A lower bound worked in full for HPSH, (3e, 3o)

The model geometry is planar Cs, with these bond lengths in Å: P–S 2.10; P–H1 1.43; S–H2 1.35. Angles: H1–P–S 91°, H2–S–P 95°. Dihedral: H1–P–S–H2 180°. H is the Coulomb Hamiltonian of 3 electrons in the 3 natural orbitals of a ²A″ CASSCF/def2-SVP solution, with 15 inner orbitals (12 a′, 3 a″) kept full.

Orbitals (Cs labels; main atomic weights):
1 (a′): σ(P–H1); H1 1s 48%, P 3p 47%
2 (a″): P 3pπ
3 (a′): σ*(P–H1); H1 1s 48%, P 3p 41%

With E_pq = Σ_σ a†_pσ a_qσ, and leaving out the constant energy of the nuclei and inner orbitals, H = Σ h_pq E_pq + ½ Σ (pq|rs)(E_pq E_rs − δ_qr E_ps). The integrals below, rounded to whole millihartrees (mEh), define this finite model, whose lower bounds say nothing about the continuum. Those not related to them by permutation symmetry are zero.
h₁₁ = −1452, h₂₂ = −994, h₃₃ = −803, h₁₃ = −41
(11|11) = 564, (22|22) = 390, (33|33) = 571, (11|22) = 337, (11|33) = 547, (22|33) = 345
(12|12) = 15, (13|13) = 142, (23|23) = 19
(11|13) = 85, (12|23) = −14, (13|22) = −49, (13|33) = 99

Enclose its lowest doublet energy E by a trial state and a certificate short enough to check.

Energy bounds are rounded outwards (lower ones down, upper ones up), and floors on eigenvalues and the certificate's constant are rounded down. Gaps come from the printed energies.

The determinant Φ with occupations |210⟩ has E₀ = 2h₁₁ + h₂₂ + (11|11) + 2(11|22) − (12|12) = −2675. These orthogonal functions have its spin:
E₃₁²Φ/2, with coupling to Φ (13|13) = 142, lies −2h₁₁ + 2h₃₃ − (11|11) + (33|33) − 2(11|22) + 2(22|33) + (12|12) − (23|23) = 1317 above it
E₂₁E₃₂Φ, with squared norm 2 and coupling to Φ −h₁₃ − (11|13) + 2(12|23) − (13|22) = −23
On Φ and these, H − E₀ has the lower triangle [0; 142, 1317; −23, 5, 1179]. The coefficients 1, −0.11, 0.02 give E ≤ −2675 − 15.7747/1.0129 ≤ −2690.57. Full CI, which is numerically exact, gives E ≤ −2690.789, so the correlation energy E₀ − E is 15.789 mEh.

On 3 electrons, H is a sum over pairs of K = (h + h′)/2 + v, where h and h′ act on the pair's two electrons and v is their repulsion. A doublet has on average 1.5 singlet and 1.5 triplet pairs. Each costs at least K's lowest eigenvalue for its spin (the D condition). The normalized pair 11 has 2×(−1452)/2 + 564 = −888.0, and 12 has (−1452 − 994)/2 + 337 ± 15. Here are K's blocks, as rounded lower triangles, each with a floor on its eigenvalues that was proved by exact elimination.
Singlet 11, 13, 22, 33: [−888.0; 91.2, −438.5; 15.0, −19.8, −604.0; 142.0, 111.0, 19.0, −232.0] ≥ −927.7
Singlet 12, 23: [−871.0; −83.5, −534.5] ≥ −890.6
Triplet 12, 23: [−901.0; 55.5, −572.5] ≥ −910.2
Triplet 13: −722.5
So E ≥ −1.5×927.7 − 1.5×910.2 ≥ −2756.9, a gap of 419% of the correlation energy.

Holes give the Q condition. The full shell has the Fock elements F₁₁ = −1452 + 564 + 2×337 − 15 + 2×547 − 142 = 723, F₂₂ = −994 + 390 + 2×337 − 15 + 2×345 − 19 = 726, F₃₃ = −803 + 571 + 2×547 − 142 + 2×345 − 19 = 1391 and F₁₃ = 59, and the energy tr(h + F) = −409. Its 3 holes have −F for h and the same repulsion, and form 1.5 singlet and 1.5 triplet pairs.
Singlet 11, 13, 22, 33: [−159.0; 78.5, −368.0; 15.0, −19.8, −336.0; 142.0, 98.3, 19.0, −820.0] ≥ −863.4
Singlet 12, 23: [−372.5; −92.5, −694.5] ≥ −719.2
Triplet 12, 23: [−402.5; 64.5, −732.5] ≥ −744.7
Triplet 13: −652.0
So E ≥ −409 − 1.5×863.4 − 1.5×744.7 ≥ −2821.2, a gap of 826%.

Subtracting squares first does better. Let γ_pq = ⟨E_pq⟩ and Γ_pq,rs = Σ_στ ⟨a†_pσ a†_qτ a_sτ a_rσ⟩ = Γ_qp,sr = Γ_rs,pq in a real state, so that ⟨H⟩ = Σ h_pq γ_pq + ½ Σ (pr|qs) Γ_pq,rs. ‖B‖² is ⟨B†B⟩ summed over any spin components, P†_pq = a†_p↑a†_q↓ + a†_q↑a†_p↓ (one term if p = q), and σ_pq = a†_p σ a_q with Pauli's matrices.
s₁ = ‖P†₁₃ + 0.67P†₁₁ + 0.07P†₃₃‖² = 2.4538 − 1.4489γ₁₁ − 1.0049γ₃₃ − 1.48γ₁₃ + 0.22445Γ₁₁,₁₁ + Γ₁₃,₁₃ + Γ₁₃,₃₁ + 0.00245Γ₃₃,₃₃ + 1.34Γ₁₁,₁₃ + 0.0469Γ₁₁,₃₃ + 0.14Γ₁₃,₃₃
s₂ = ‖σ₁₃ − 0.11σ₃₁ + 0.04σ₂₂‖² = 0.0363γ₁₁ + 0.0048γ₂₂ + 3γ₃₃ − 2.0242Γ₁₃,₁₃ − 1.0121Γ₁₃,₃₁ − 0.0048Γ₂₂,₂₂ + 0.66Γ₁₁,₃₃ − 0.1424Γ₁₂,₂₃ − 0.0712Γ₁₂,₃₂
s₃ = ‖P†₂₂ + 0.26P†₁₁‖² = 1.0676 − 0.0676γ₁₁ − γ₂₂ + 0.0338Γ₁₁,₁₁ + 0.5Γ₂₂,₂₂ + 0.26Γ₁₁,₂₂
s₄ = ‖P†₁₁ − 0.68P†₁₃ + 0.11P†₃₃‖² = 1.9369 − 1.4624γ₁₁ − 0.4745γ₃₃ + 1.5096γ₁₃ + 0.5Γ₁₁,₁₁ + 0.4624Γ₁₃,₁₃ + 0.4624Γ₁₃,₃₁ + 0.00605Γ₃₃,₃₃ − 1.36Γ₁₁,₁₃ + 0.11Γ₁₁,₃₃ − 0.1496Γ₁₃,₃₃

In ⟨H⟩ − 172s₁ − 187s₂ − 48.1s₃ − 2.9s₄, these coefficients change:
constant: −2.4538×172 − 1.0676×48.1 − 1.9369×2.9 ≥ −479.03
γ₁₁: −1452 + 1.4489×172 − 0.0363×187 + 0.0676×48.1 + 1.4624×2.9 ≈ −1202.08
γ₂₂: −994 − 0.0048×187 + 48.1 ≈ −946.8
γ₃₃: −803 + 1.0049×172 − 3×187 + 0.4745×2.9 ≈ −1189.78
γ₁₃: −82 + 1.48×172 − 1.5096×2.9 ≈ 168.18
Γ₁₁,₁₁: 282 − 0.22445×172 − 0.0338×48.1 − 0.5×2.9 ≈ 240.32
Γ₁₃,₁₃: 547 − 172 + 2.0242×187 − 0.4624×2.9 ≈ 752.18
Γ₁₃,₃₁: 142 − 172 + 1.0121×187 − 0.4624×2.9 ≈ 157.92
Γ₂₂,₂₂: 195 + 0.0048×187 − 0.5×48.1 ≈ 171.85
Γ₃₃,₃₃: 285.5 − 0.00245×172 − 0.00605×2.9 ≈ 285.06
Γ₁₁,₁₃: 170 − 1.34×172 + 1.36×2.9 ≈ −56.54
Γ₁₁,₂₂: 15 − 0.26×48.1 ≈ 2.49
Γ₁₁,₃₃: 142 − 0.0469×172 − 0.66×187 − 0.11×2.9 ≈ 10.19
Γ₁₂,₂₃: −28 + 0.1424×187 ≈ −1.37
Γ₁₂,₃₂: −98 + 0.0712×187 ≈ −84.69
Γ₁₃,₃₃: 198 − 0.14×172 + 0.1496×2.9 ≈ 174.35
Sharing each, unrounded, among its equal moments gives new integrals, and a new K.
Singlet 11, 13, 22, 33: [−721.45; 19.48, −285.83; 2.49, −19.80, −603.10; 10.19, 182.75, 19.00, −619.66] ≥ −722.50
Singlet 12, 23: [−722.44; −0.98, −704.29] ≥ −722.50
Triplet 12, 23: [−752.44; −0.39, −742.29] ≥ −752.46
Triplet 13: at least −601.68
So E ≥ −479.03 − 1.5×722.50 − 1.5×752.46 = −2691.47, a gap of 4.3%, and with the short trial state −2691.47 ≤ E ≤ −2690.57.

What each square buys, with the weights optimized afresh each time:
square | E ≥ with those up to it | E ≥ with all but it
s₁ | −2704.7 | −2753.2
s₂ | −2703.3 | −2702.8
s₃ | −2691.5 | −2703.3
s₄ | −2691.5 | −2691.5

A semidefinite program over all squares of aa, a†a† and a†a (DQG) certifies −2690.981 (a gap of 1.2%, in 0.01 s). Adding T1 and T2′, the sums of two squares of cubic operators whose three-electron terms cancel, gives −2690.790 (exact but for rounding).